The equation of state of the Falicov–Kimball model on the two-leg ladder

Spin-½ electrons move on an infinite one-dimensional lattice with sites A and B in each cell. Each cell's bonds, with the far end's cell offset in brackets, are of two types:
  α (legs): A–A(1), B–B(1), with t↑ = 1
  β (rungs): A–B, with t↑ = 2
Each site has three bonds.

  H = −Σ_bonds t↑ T↑_ij + Σ_sites U d_i,

with T↑_ij = c†_i↑ c_j↑ + h.c., n_i = n_i↑ + n_i↓ and d_i = n_i↑ n_i↓. Here U = 16. Let e(n) be the ground-state energy per site at n electrons per site. What do bounds on it prove about the chemical potential, the charge gap at n = 1/2 and phase separation?

Bounds are rounded outwards (lower ones down, upper ones up), the lines' intercepts down and trial values Φ up; a tiny safety margin can shift even round values. Percentages come from the printed numbers.

Lower bounds come from Anderson's argument. In a symmetry-averaged state equivalent terms have equal means, so one cell of H − μ Σ n_i has the same mean as any cluster operator h with the same total coefficient for each type of term. That mean is at least the lowest level of h over all particle numbers. All sites are equivalent. The coefficients are optimized on the sites A0 B0 A1 B1, and then on A0 B0 A1 B1 A2 B2 A3 B3, there with T_ij and S_i·S_j allowed on further pairs (T_ij = Σ_σ (c†_iσ c_jσ + h.c.) and S_i the spin at i), in 10 s a point. Sites are named by position, so B1 is site B of cell 1. Upper bounds are from matrix-product states of bond dimension up to 56. The gap between the two is given relative to the energy that the upper bound gains over uncorrelated sites, filled at random so as to minimize just the on-site terms.

At n = 1/2, with sites numbered from 1 as listed, the coefficients on four sites, at μ = 0, round to
  h = −2(T↑_13 + T↑_24)/2 − 2(T↑_12 + T↑_34)/2 + 32(d_1 + d_2 + d_3 + d_4)/4.
With 0, 1, 2, … electrons the lowest levels are about 0.00, −2.000, −2.000, −2.000, −0.47, 6.00, 14.00, 22.00, 32.00. The proved minimum gives e ≥ −2.0001/2 ≥ −1.0001.

The table's other lower bounds, including all those on 8 sites, come from separate certificates that are not shown. Unless stated otherwise, what follows uses the better lower bound in each row. Each certificate holds at every density, as a line of slope μ below e(n).
n | lower bound, 4 sites | lower bound, 8 sites | upper bound | uncorrelated sites | gap | the better bound's line
1/6 | −0.6667 | −0.6283 | −0.6089 | 0 | 3.2% | −0.1353 − 2.958n
1/4 | −1.0001 | −0.8536 | −0.8183 | 0 | 4.3% | −0.4559 − 1.591n
1/3 | −1.0001 | −0.9616 | −0.9423 | 0 | 2.0% | −0.6143 − 1.042n
1/2 | −1.0001 | −1.0001 | −0.9999 | 0 | 0.020% | −1.0001
2/3 | −1.0001 | −0.9616 | −0.9423 | 0 | 2.0% | −1.6563 + 1.042n
3/4 | −1.0001 | −0.8536 | −0.8183 | 0 | 4.3% | −2.1151 + 1.682n
1 | −0.2361 | −0.1800 | −0.1797 | 0 | 0.17% | −8.18 + 8n
7/6 | 1.9212 | 2.0309 | 2.1876 | 2.6667 | 33% | −13.5301 + 13.338n
5/4 | 2.9999 | 3.1464 | 3.4035 | 4.0000 | 43% | −14.8599 + 14.405n
Exactly, e(0) = 0 and e(2) = 16.

Since e is convex, its slopes on either side of n lie between those of any chords to a lower and a higher density. The best chords give:
  n = 1/6: μ ≥ (−0.6283 − 0)/(1/6) ≥ −3.77 and μ ≤ (−0.8183 + 0.6283)/(1/12) ≤ −2.28
  n = 1/4: μ ≥ (−0.8536 + 0.6089)/(1/12) ≥ −2.94 and μ ≤ (−0.9423 + 0.8536)/(1/12) ≤ −1.06
  n = 1/3: μ ≥ (−0.9616 + 0.8183)/(1/12) ≥ −1.72 and μ ≤ (−0.9999 + 0.9616)/(1/6) ≤ −0.22
  n = 1/2: μ ≥ (−1.0001 + 0.9423)/(1/6) ≥ −0.35 and μ ≤ (−0.9423 + 1.0001)/(1/6) ≤ 0.35
  n = 2/3: μ ≥ (−0.9616 + 0.9999)/(1/6) ≥ 0.22 and μ ≤ (−0.8183 + 0.9616)/(1/12) ≤ 1.72
  n = 3/4: μ ≥ (−0.8536 + 0.9423)/(1/12) ≥ 1.06 and μ ≤ (−0.1797 + 0.8536)/0.25 ≤ 2.70
  n = 1: μ ≥ (−0.1800 + 0.8183)/0.25 ≥ 2.55 and μ ≤ (2.1876 + 0.1800)/(1/6) ≤ 14.21
  n = 7/6: μ ≥ (2.0309 + 0.1797)/(1/6) ≥ 13.26 and μ ≤ (3.4035 − 2.0309)/(1/12) ≤ 16.48
  n = 5/4: μ ≥ (3.1464 + 0.1797)/0.25 ≥ 13.30 and μ ≤ (16 − 3.1464)/0.75 ≤ 17.14
The charge gap at n = 1/2, the jump of the slope, is at most 0.35 + 0.35 = 0.7. Chords cannot show that it is positive.

If two densities coexist, e is linear between them. That rules out these pairs, and any that enclose them:
  0 and 1/4: mixed with weights 1/3 and 2/3, they have energy at least −0.5691, but e(1/6) ≤ −0.6089;
  1/6 and 1/3: mixed with weights 1/2 and 1/2, they have energy at least −0.7950, but e(1/4) ≤ −0.8183;
  1/4 and 1/2: mixed with weights 2/3 and 1/3, they have energy at least −0.9025, but e(1/3) ≤ −0.9423;
  1/3 and 2/3: mixed with weights 1/2 and 1/2, they have energy at least −0.9616, but e(1/2) ≤ −0.9999;
  1/2 and 3/4: mixed with weights 1/3 and 2/3, they have energy at least −0.9025, but e(2/3) ≤ −0.9423;
  2/3 and 1: mixed with weights 3/4 and 1/4, they have energy at least −0.7662, but e(3/4) ≤ −0.8183;
  3/4 and 7/6: mixed with weights 2/5 and 3/5, they have energy at least 0.8771, but e(1) ≤ −0.1797;
  7/6 and 2: mixed with weights 9/10 and 1/10, they have energy at least 3.4278, but e(5/4) ≤ 3.4035.

At a given μ the density minimizes e − μn. A line a + sn and a trial value Φ of e − μn then require a + (s − μ)n ≤ Φ.
  At μ = 0.5 the state with n = 2/3 reaches −1.2756, so n ≥ (−1.2756 + 1.0001)/(0 − 0.5) ≥ 0.55 and n ≤ (−1.2756 + 1.6563)/(1.042 − 0.5) ≤ 0.71.
  At μ = 4 the state with n = 1 reaches −4.1797, so n ≥ (−4.1797 + 2.1151)/(1.682 − 4) ≥ 0.89 and n ≤ (−4.1797 + 8.1800)/(8 − 4) ≤ 1.01.
  At μ = 7.5 the state with n = 1 reaches −7.6797, so n ≥ (−7.6797 + 2.1151)/(1.682 − 7.5) ≥ 0.95 and n ≤ (−7.6797 + 8.1800)/(8 − 7.5) ≤ 1.01.
  At μ = 11 the state with n = 1 reaches −11.1797, so n ≥ (−11.1797 + 8.1800)/(8 − 11) ≥ 0.99 and n ≤ (−11.1797 + 13.5301)/(13.338 − 11) ≤ 1.01.